Eight strictly correlated electrons in a power-law cloud

In continuous three-dimensional space, eight electrons have a density ρ ∝ (1 + r²/4)⁻⁵. Pairs at distance d repel with w = 1/d. V is the least mean repulsion of any plan, a joint distribution of the 8 positions with density ρ.

Bounds on V and on integrals are rounded outwards (lower ones down, upper ones up), and percentages come from the printed numbers. The tangent's constant term is rounded down.

For a closed-form bound, project each position stereographically to a unit vector X in four dimensions, with r = 1.2 on the equator. Then 1/d = cc′/|X − X′| for c² = 2.4/(1.44 + r²). By its tangent in |X − X′|² near 1.5², 1/|X − X′| is at least 0.7037 + 0.2963 X·X′. The pair sums are squares of Σc and ΣcX less self-terms, and a mean square is at least the squared mean. With ∫ρc ≥ 7.125, ∫ρc² ≤ 6.710 and |∫ρcX| ≥ 0.78, this gives V ≥ ½[0.7037(7.125² − 6.710) + 0.2963(0.78² − 6.710)] ≥ 14.5.

Upper bounds. The mean number N(r) within r is 1, 2, … at r = 0.623, 0.840, 1.03, 1.22, 1.44, 1.72, 2.16. Cut ρ into 1600 thin shells of equal weight, deal them into 200 equally likely configurations, optimize each one's angles and rotate it at random. Placing electrons at N(r) = t, 1 + t, 2 + t, … for 0 < t < 1 gives V ≤ 15.05991, the zigzag t, 2 − t, 2 + t, 4 − t, 4 + t, … gives 14.99332, and annealing the deal gives 14.97849 (4 s).

Lower bounds. Suppose w ≥ g = u(r) + u(r′) + Σ_{l≤L} K_l(r, r′) P_l(cos θ) at all radii and mutual angles θ, where each kernel K_l is positive semidefinite. Summed over all pairs and self-pairs, its term is a sum of squared multipole moments, which average at least those of ρ (zero for l > 0). So V ≥ 7∫ρu + ½∬ρρK₀ − ½Σ∫ρK_l(r, r). A semidefinite program finds g in 18 radial splines, and interval arithmetic checks it everywhere, lowering it slightly where needed. Gaps to the best plan are relative to its repulsion:
L | unknowns | V ≥ | gap | time | g at r = r′ = 1.2
0 | 171 | 11.69181 | 22% | 4 s | 0.417
1 | 342 | 14.62644 | 2.4% | 8 s | 0.585 + 0.235 cos θ
2 | 513 | 14.96675 | 0.078% | 13 s | 0.633 + 0.304 cos θ + 0.088 P₂
3 | 684 | 14.97552 | 0.020% | 12 s | 0.650 + 0.333 cos θ + 0.122 P₂ + 0.023 P₃
4 | 855 | 14.97555 | 0.020% | 17 s | 0.650 + 0.333 cos θ + 0.122 P₂ + 0.023 P₃
Terms of g under 0.0005 in size are left out.

So 14.97555 ≤ V ≤ 14.97849. What follows is uncertified.

The bound's derivative approximates the Kantorovich potential v = δV/δρ; a trap −v would balance the repulsion. The last three columns are averages over the best plan, for an electron at r and for the count within r:
r | N(r) | ρ | v − v(3.2) | r² × outward force | distance to nearest neighbour | count's variance
0.34 | 0.20 | 1.1 | 3.70 | 0.13 | 1.2 | 0.16
0.51 | 0.60 | 0.95 | 3.47 | 0.40 | 1.1 | 0.24
0.71 | 1.37 | 0.72 | 3.14 | 0.91 | 1.2 | 0.25
0.86 | 2.10 | 0.56 | 2.86 | 1.39 | 1.2 | 0.63
1 | 2.84 | 0.42 | 2.59 | 1.88 | 1.2 | 0.44
1.1 | 3.37 | 0.35 | 2.41 | 2.24 | 1.2 | 0.32
1.3 | 4.38 | 0.22 | 2.05 | 2.94 | 1.4 | 0.27
1.5 | 5.25 | 0.14 | 1.71 | 3.57 | 1.4 | 0.45
1.7 | 5.95 | 0.086 | 1.41 | 4.11 | 1.5 | 0.62
2 | 6.72 | 0.041 | 1.02 | 4.77 | 1.7 | 0.20
2.5 | 7.42 | 0.012 | 0.510 | 5.54 | 2.1 | 0.24
3.2 | 7.81 | 0.0023 | 0 | 6.18 | 2.7 | 0.16

How closely the rounded series for g follow w at r = r′ = 1.2:
θ | w | L = 1 | L = 2 | L = 4
15° | 3.192 | 0.812 | 1.006 | 1.100
30° | 1.610 | 0.789 | 0.951 | 1.022
45° | 1.089 | 0.751 | 0.870 | 0.912
60° | 0.833 | 0.703 | 0.774 | 0.791
75° | 0.684 | 0.646 | 0.677 | 0.680
90° | 0.589 | 0.585 | 0.589 | 0.589
105° | 0.525 | 0.524 | 0.519 | 0.523
120° | 0.481 | 0.468 | 0.470 | 0.478
150° | 0.431 | 0.381 | 0.425 | 0.430
180° | 0.417 | 0.350 | 0.417 | 0.416

Each program's dual is a relaxed pair distribution. In any plan 8 + 2⟨Σ_{i<j} P_l(cos θ)⟩ is a mean square, but these distributions need to keep it nonnegative only for l ≤ L:
l | L = 1 | L = 2 | L = 4 | plan
1 | 0.4 | 0.2 | 0.1 | ≈0
2 | −16 | 1.6 | 1.9 | 1.9
3 | 18 | −3 | 0.1 | 0.002
4 | 21 | 28 | 23 | 19
5 | −1.6 | −1.5 | 1.6 | 0.002
6 | 2.4 | 14 | 12 | 13

Some of the plan's configurations, as radii and angles from the outermost, with their repulsion before rounding:
3.6 at 0°, 1.5 at 128°, 1.5 at 125°, 1.4 at 115°, 1.1 at 65°, 1.0 at 55°, 0.98 at 52°, 0.27 at 178°: repulsion 14.8
2.9 at 0°, 1.7 at 131°, 1.6 at 125°, 1.3 at 102°, 1.1 at 78°, 0.89 at 55°, 0.85 at 50°, 0.40 at 179°: repulsion 15.0
2.6 at 0°, 1.9 at 135°, 1.6 at 118°, 1.4 at 99°, 1.1 at 80°, 0.89 at 62°, 0.74 at 45°, 0.48 at 179°: repulsion 15.1
2.4 at 0°, 2.1 at 140°, 1.6 at 110°, 1.4 at 98°, 1.1 at 82°, 0.92 at 70°, 0.64 at 39°, 0.54 at 179°: repulsion 15.1
2.3 at 0°, 2.2 at 140°, 1.6 at 110°, 1.3 at 93°, 1.2 at 87°, 0.90 at 70°, 0.60 at 39°, 0.58 at 180°: repulsion 15.1